Error bounds on the valence population of P in quartet MgP

MgP has a bond of 2.56 Å, with z pointing from Mg to P. Ĥ is the Coulomb Hamiltonian of 7 electrons (20 more are frozen) in 8 orbitals: 7σ² 8σ² 3π² 9σ¹ of Hartree–Fock (ROHF) in cc-pVTZ, and the 3 virtual combinations closest to the ANO-RCC-MB space. Its rounded integrals define a finite-basis problem, not the continuum one. Energies are in mEh, with totals counted from E(ROHF) = −540.333 Eh. The spin-averaged Fock levels are 7σ −683 (87% on P), 8σ −329 (76% on P), 3π −136 (95% on P), 9σ −117 (90% on Mg), 4π 83 (95% on Mg) and 10σ 207 (73% on Mg). Percentages are uncertified weights of orbitals on atoms and, below, of vectors in excitations i → a of the ROHF determinant (only the largest are listed).

ψ is the lowest of 352 ⁴A₂ states (in C₂v), and A is the valence population of P, the number of electrons in its atomic orbitals. Operators are projected on these states. Atomic orbitals are the valence ANO-RCC-MB functions, projected on the active orbitals and Löwdin-orthogonalized. Enclose ⟨A⟩ in ψ from the means E, a and standard deviations σ, Δ of Ĥ, A in trial states φ: configuration interaction truncated by excitation rank. A sharp floor under the second level may be used. Bounds are rounded outwards. Widths are taken from the printed bounds; other table entries, intermediate steps and diagnostics use unrounded values.

As an exception, ratios quoted in the text come from the printed numbers. Bounds on sin θ are rounded up, and the worst-case cos θ down.

The one-electron matrix of A has the rounded eigenvalues 0 (×4), 1 (×4). Filling the unrounded ones from either end with 5 up spins and 2 down spins gives A₋ = 1 ≤ A ≤ A₊ = 6. Shell by shell, ROHF gives 2×0.8678 (7σ) + 2×0.7598 (8σ) + 2×0.9537 (3π) + 0.1061 (9σ) ≈ 5.269. The determinant's Δ² = 2×0.302² (7σ → 10σ) + 2×0.291² (8σ → 10σ) + 2×0.210² (3π → 4π) + 0.273² (8σ → 9σ) + 0.140² (9σ → 10σ) + … ≈ 0.731², and its σ² = 104² is 13% 8σ² → 10σ², 9.6% 7σ² → 10σ² and 8.7% 8σ → 10σ. The second ⁴A₂ level (67% 8σ → 9σ), rounded down, is β = 75. A verified Cholesky factorization of Ĥ − β plus a rank-one term proves that only ψ lies below it (this step needs the whole matrix, and is not timed below).

Write ψ = φ cos θ + χ sin θ, with χ ⊥ φ. Any admixture of levels above β adds to the spread of φ's energy, so (Temple, Eckart) tan θ ≤ σ/(β − E), which for CISD is 29.13/(75 + 21.0): at worst, sin θ = 0.2904 and cos θ = 0.9569. If B ⪰ 0 has mean b in φ, Cauchy–Schwarz gives ⟨B⟩ ≥ ⟨ψ|B|φ⟩²/b ≥ (b cos θ − Δ sin θ)²/b for a positive bracket (Weinhold). Here a = 5.139 and Δ = 0.6619. For B = A − 1 the bracket is 4.139×0.9569 − 0.6619×0.2904 = 3.768, so ⟨A⟩ ≥ 1 + 3.768²/4.139 ≈ 4.43. For B = 6 − A the bracket is 0.861×0.9569 − 0.6619×0.2904 = 0.632, so ⟨A⟩ ≤ 6 − 0.632²/0.861 ≈ 5.54.

The same steps for each trial state, with the milliseconds taken to find it, give:
φ | dimension | ms | E | σ | a | Δ | sin θ ≤ | lower | upper
ROHF | 1 | <0.1 | 0.0 | 104 | 5.269 | 0.731 | 0.811 | 1.85 | A₊
CIS | 14 | 0.2 | −4.9 | 97.2 | 5.227 | 0.720 | 0.773 | 2.07 | A₊
CISD | 83 | 0.4 | −21.0 | 29.1 | 5.139 | 0.662 | 0.291 | 4.43 | 5.54
CISDT | 220 | 2 | −21.8 | 6.79 | 5.143 | 0.651 | 0.0700 | 5.03 | 5.24
CISDTQ | 330 | 4 | −21.9 | 1.72 | 5.142 | 0.652 | 0.0178 | 5.117 | 5.166

The ROHF value, 5.2687, is first excluded by CISDT, and CISDTQ proves that correlation in this space lowers ⟨A⟩ by 0.102 to 0.152. The net charge on P, 5 − ⟨A⟩, lies in [−0.166, −0.117]. The width at CISDTQ is 39% of 0.127, the distance from ROHF's 5.269 to the uncertified true 5.142.

Diagonalization (uncertified) gives E₀ = −21.86 and ⟨A⟩ = 5.1423, and locates the slack. For some of the trial states, the table compares the bound on sin θ that an exact E₀ would allow with the true value, and then shows what the error χ is made of and how much it changes ⟨A⟩:
φ | E − E₀ | Eckart's √((E − E₀)/(β − E₀)) | true sin θ | χ | unsigned cosine of χ and (A − a)φ | linear term, sin 2θ ⟨χ, Aφ⟩ | ⟨A⟩ − a
CISD | 0.84 | 0.094 | 0.034 | 83% triples | 0.089 | 0.0039 | 0.0029
CISDT | 0.031 | 0.018 | 0.0049 | 91% quadruples | 0.075 | −0.00048 | −0.00051
CISDTQ | 0.0014 | 0.0039 | 0.00085 | 96% 5-fold excitations | 0.011 | −1.2×10⁻⁵ | −1.3×10⁻⁵

At CISDT, the bound on sin θ is 14 times the truth: it allows for an error only 96.9 above E₀, while the root-mean-square excitation is 1390. For CISDT, (A − a)φ is 94% singles and χ mainly quadruples, and taking the two as parallel overstates the linear term 13-fold.

With CISDTQ's sin θ ≤ 0.0178, other observables are bounded too:
observable | range | ROHF | a | Δ | lower | upper
valence s population of Mg, the number of electrons in that atomic orbital | [0, 2] | 1.13 | 1.268 | 0.646 | 1.244 | 1.291
occupation of 4π, the number of electrons in that shell | [0, 4] | 0 | 0.049 | 0.285 | 0.039 | 0.061

Varying Mg–P, with new orbitals, CISDTQ gives:
Mg–P | β − E | σ | sin θ ≤ | range | a | Δ | lower | upper
2.20 Å | 122 | 1.72 | 0.0141 | [1, 6] | 5.170 | 0.706 | 5.148 | 5.190
2.56 Å | 97 | 1.72 | 0.0178 | [1, 6] | 5.142 | 0.652 | 5.117 | 5.166
3.50 Å | 85 | 0.310 | 0.00365 | [1, 6] | 4.9706 | 0.335 | 4.9680 | 4.9731
4.10 Å | 95 | 0.106 | 0.00113 | [1, 6] | 4.98332 | 0.194 | 4.98287 | 4.98376

So ⟨A⟩ is lower at 3.50 Å than at any other value shown.